Weighted clusters for the mixed-spin (1, 1/2) Heisenberg model on a modulated square lattice, J = (0.4, 0.6, 0.2, 1)

Spins 1 (A and C sites) and 1/2 (B and D sites) sit on an infinite square lattice with a periodic pattern of couplings. Its 2D cell has seven sites (A1, A2, B1, B2, C1, C2, D), and B2(1,0) is B2 shifted by (1,0) cells. Each cell's 14 bonds form four symmetry classes:
class 1, J₁ = 0.4: A1–B2, A1–B2(1,0), A2–B1, A2–B1(1,0) (making chains)
class 2, J₂ = 0.6: A1–C1, A1–C1(1,0), A2–C2, A2–C2(−1,0) (making chains)
class 3, J₃ = 0.2: C1–C2, C1–C2(−1,0) (making chains)
class 4, J₄ = 1: B1–D, B1–D(−1,0), B2–D(0,−1), B2–D(1,−1) (making one-dimensional strands)
H = Σ J Sᵢ·Sⱼ counts each bond once, with ħ = 1. Bound the ground-state energy per site, e.

Bounds are rounded outwards (lower ones down, upper ones up). Unless stated otherwise, gaps and percentages come from the printed numbers.

Let c₁, c₂, c₃, c₄ be the means of ⟨S·S⟩ over each class. Then e = (8/35)c₁ + (12/35)c₂ + (2/35)c₃ + (4/7)c₄. Adding angular momenta shows 2c₂ + c₃ ≥ −4 on a three-arm star (C1, A1, C2, A1(−1,0)), 2c₁ + 2c₂ ≥ −4 on a four-arm star (A1, B2, B2(1,0), C1, C1(1,0)) and 4c₄ ≥ −3/2 on a four-arm star (D, B1, B1(1,0), B2(0,1), B2(−1,1)). Multiplying by 2/35, 4/35 and 1/7 and summing gives e ≥ −0.9000.

Any state bounds e from above. These repeat a unit along the given cell vectors, perhaps with commuting or disjoint gates on top, so that interval arithmetic can evaluate them on the infinite lattice.
optimized unit | repeated by | e ≤
14 unentangled spins | (1,0) (1,−2) | −0.6571
14 spins with 28 commuting gates exp(−iθSᶻSᶻ), one a bond, in local axes | (1,0) (1,−2) | −0.7885
two 10-site and one 8-site cluster | (2,0) (1,−2) | −0.7631
two 10-site and one 8-site cluster joined by two 4-site, four 3-site and two 2-site gates | (2,0) (1,−2) | −0.8011

For Anderson's cluster bound, spread one cell's total couplings, 1.6 for c₁, 2.4 for c₂, 0.4 for c₃ and 4 for c₄, over the matching terms in a cluster, to make an operator W. Averaged over its symmetry copies, ⟨W⟩ = 7e in the ground state, so e ≥ λ/7 for its lowest eigenvalue λ. The weights can be tuned, and other terms added with weights that cancel over equivalent places, since neither changes that average. These are five of 32 clusters tried with tuned weights, each the best trade-off of bound and simplicity in its size range, except V, picked as a weaker contrast:
I, A1 with its four neighbours and four further sites: A1, B2, B2(1,0), D(1,−1), C1, C1(1,0), C2, B1(1,−1), B1(2,−1)
II, a class-1 bond with its six neighbours and two further sites: A1, B2, A1(−1,0), C1, B2(1,0), D(1,−1), C1(1,0), D(0,−1), B1(1,−1), C2
III, a class-1 bond with its six neighbours and two further sites: A1, B2, A1(−1,0), C1, B2(1,0), D(1,−1), C1(1,0), D(0,−1), A1(1,0), C2
IV, A1 with its four neighbours and six further sites: A1, B2, B2(1,0), D(1,−1), C1, C1(1,0), C2, A1(1,0), A1(−1,0), D(0,−1), D(2,−1)
V, a square with six of its eight neighbours and one further site: A1, B2, D(1,−1), B2(1,0), C1, C1(1,0), C2, B1(1,−1), B1(2,−1), D(0,−1), D(2,−1)

The table has certified lower bounds on e, with the number of free weights in brackets. The gap is from a row's best bound to the best trial state's energy, relative to that energy's magnitude, 0.8011.
cluster | sites | bonds by class | equal weights | tuned weights | added pair terms | added four-site terms | gap | seconds
I | 9 | 2+2+2+4 | −0.8963 | −0.8956 (1) | −0.8956 (2) | −0.8956 (5) | 12% | 0.2
II | 10 | 3+3+2+5 | −0.9209 | −0.8903 (9) | −0.8832 (20) | not run | 10% | 3
III | 10 | 4+4+2+3 | −0.9089 | −0.8872 (9) | −0.8822 (28) | not run | 10% | 2
IV | 11 | 4+4+2+4 | −0.8883 | −0.8783 (3) | −0.8741 (7) | not run | 9.1% | 7
V | 11 | 2+2+2+8 | −0.9129 | −0.8940 (3) | −0.8903 (6) | −0.8901 (35) | 11% | 2
On IV, tuned weights close 11% of the gap from −0.8883 and added pair terms 4.8%. The 10 sites of III beat the 11 of V by 0.0079.

Number the sites of IV from 1 to 11. Each row's terms share its weight evenly.
for | terms | equal weight | mean in a ground state of that W | tuned weight
c₁ | 1–2, 1–3 | 0.8 | −0.444 | 1.1
c₁ | 2–9, 3–8 | 0.8 | −0.472 | 0.5
c₂ | 1–5, 1–6 | 1.2 | −1.280 | 1.6
c₂ | 5–9, 6–8 | 1.2 | −1.519 | 0.8
c₃ | 5–7, 6–7 | 0.4 | −1.009 | 0.4
c₄ | 2–4, 3–4 | 2 | −0.381 | 2.4
c₄ | 2–10, 3–11 | 2 | −0.480 | 1.6
Equal weights let c₂ be −1.519 on 5–9 but −1.280 on the equivalent 1–5. Tuning gives these two terms the weights 0.40 and 0.80, and both means become −1.363 in a mixture of the tuned W's lowest states. For total Sᶻ = 1/2, 3/2, 5/2, 7/2, 9/2, W's lowest levels are −6.1482, −6.1482, −6.1482, −5.3451, −4.3041, and no other sector goes below the least of them. With these rounded weights, interval Cholesky factorization proves W ≥ −6.1483, so e ≥ −0.8784. The table's −0.8783 comes from a separate certificate, with the weights tuned to seven decimals.

That optimum still tells apart operators that the lattice makes equivalent. Added terms equalize the sets (a) and (b) in turn, each the best of up to four tried, using two of the four further free weights.
set | added terms | mean just before its turn | weight
(a) | S·S on 1–4 | 0.377 | −0.6
(a) | S·S on 8–11, 9–10 | 0.441 | 0.6
(b) | S·S on 4–5, 4–6 | −0.407 | −0.2
(b) | S·S on 5–10, 6–11 | −0.342 | 0.2
The seven earlier weights are now 0.9, 0.7, 1.7, 0.7, 0.4, 2.4, 1.6. With this rounding, W ≥ −6.1209, so e ≥ −0.8745, a gain of 0.0039. With unrounded weights, the two steps bring 78% and 22% of the gain. The table's −0.8741 comes from a separate certificate, with all seven free weights tuned to seven decimals.

The best lower bound is the table's entry for IV with added pair terms, whose certificate isn't printed. So −0.8741 ≤ e ≤ −0.8011, which is 0.1440 to 0.2170 below the unentangled state's −0.6571. Quantum Monte Carlo on 924 sites at temperature 1/20 gives an uncertified −0.8185 ± 0.0002, 76% of the way from the lower bound to the upper.
uncertified mean | optimum of cluster IV | best trial state | difference × coefficient in e
c₁ | −0.4671 | −0.4697 | −0.0006
c₂ | −1.3561 | −1.3060 | 0.0172
c₃ | −1.1001 | −0.8126 | 0.0164
c₄ | −0.4191 | −0.3493 | 0.0399
The last column adds up to 0.0729, which differs from cluster IV's gap of 0.0730 owing to rounding.

Retuning cluster III, without added terms, at other values of J₂ gives these bounds, beside its uncertified means:
J₂ | e ≥ | c₁ | c₂ | c₃ | c₄
0 | −0.4475 | −0.52 | 0.07 | −1.50 | −0.43
0.2 | −0.5815 | −0.50 | −1.28 | −1.33 | −0.43
0.4 | −0.7320 | −0.47 | −1.34 | −1.18 | −0.44
0.8 | −1.0446 | −0.44 | −1.38 | −1.01 | −0.44
1 | −1.2035 | −0.42 | −1.39 | −0.95 | −0.45
1.4 | −1.5237 | −0.39 | −1.41 | −0.86 | −0.45
Used as a trial state at another J₂, the original ground state has energy e + ((4/7)c₂)(J₂ − 0.6), which can't be below that row's bound. Since e ≤ −0.8011, J₂ = 1.4 gives c₂ ≥ (−1.5237 + 0.8011)/(16/35) ≥ −1.581 and J₂ = 0 gives c₂ ≤ (−0.4475 + 0.8011)/(−12/35) ≤ −1.031.